Temple and Schur bounds for Cu₄ as a square

All 4 sites are Cu²⁺ (s = 1/2). H = Σ J Sᵢ·Sⱼ over 4 bonds (model values, cm⁻¹):
J = 12 on 2–3
J = 11 on 1–4
J = 10 on 1–2, 3–4
Bound E(S), the lowest energy of total spin S, and find the ground state's spin.

Bounds are rounded outwards (lower ones down, upper ones up), and the terms of Schur's sum are rounded up. Errors and differences come from the printed numbers.

With S(…) summing spins, H is H₀ = 10 S(1,3)·S(2,4) plus V = S₁·S₄ + 2 S₂·S₃. If S(1,3) and S(2,4) have spins a and b, H₀ has Kambe's levels ε = −5 a(a+1) − 5 b(b+1) + 5 S(S+1). Piece by piece,
  S₁·S₄ ≥ −(1/2)×(1/2 + 1) = −0.75
  2 S₂·S₃ ≥ −2×(1/2)×(1/2 + 1) = −1.5
So V ≥ −0.75 − 1.5 = −2.25.

By Weyl, a sector's nth level is at least its nth ε − 2.25; ρ is this bound for n = 2. Its first Kambe state has ⟨H⟩ = η ≥ E, where each bond of V adds J × projection factors × the dot product of the groups it joins. V's squared elements w to other states follow from 6j symbols, and only nonzero ones are listed. Temple gives E ≥ η − Σw/(ρ − η) if η < ρ. The Schur complement gives E ≥ L if L < ρ and Σ w/(ε − 2.25 − L) ≤ η − L.

S = 1, 3 multiplets: (a, b) = (1, 1) at ε = −10, (0, 1) at 0, (1, 0) at 0.
  η = −10 + 1×(1/2)×(1/2)×(−1) + 2×(1/2)×(1/2)×(−1) = −10.75, and ρ = −2.25.
  To (0, 1) at 0: w = (1 − 2)²×1/8 = 0.125
  To (1, 0) at 0: w = (1 − 2)²×1/8 = 0.125
  Temple: E ≥ −10.75 − 0.25/8.5 ≥ −10.7795.
  Schur: L = −10.7794 works, as 0.125/8.5294 + 0.125/8.5294 ≤ 0.0146552 + 0.0146552 = 0.0293104 ≤ 0.0294.

S = 0, 2 multiplets: (a, b) = (1, 1) at ε = −20, (0, 0) at 0.
  η = −20 + 1×(1/2)×(1/2)×(−2) + 2×(1/2)×(1/2)×(−2) = −21.5, and ρ = −2.25.
  To (0, 0) at 0: w = (1 + 2)²×3/16 = 1.6875
  Temple: E ≥ −21.5 − 1.6875/19.25 ≥ −21.5877.
  Schur: L = −21.5873 works, as 1.6875/19.3373 ≤ 0.08727 ≤ 0.0873.

Diagonalization certifies −10.774938 ≤ E(1) ≤ −10.774937. Errors from that upper end, relative to η − E ≈ −10.75 + 10.774937 = 0.024937, with Schur and Ritz keeping the lowest Kambe states exactly:
  Weyl: ≥ −12.25 (5915%)
  Temple: ≥ −10.7795 (18%)
  1 state: ≥ −10.7794 (18%), ≤ −10.75 (100%)
Second-order perturbation theory, −10.75 − 0.125/10 − 0.125/10 ≈ −10.775000, is too low by 0.25% of η − E.

For other spins Weyl gives E(2) ≥ 7.75 from (1, 1). So S = 0 is lowest, by between −10.774938 + 21.5 = 10.725062 and −10.774937 + 21.5873 = 10.812363 cm⁻¹.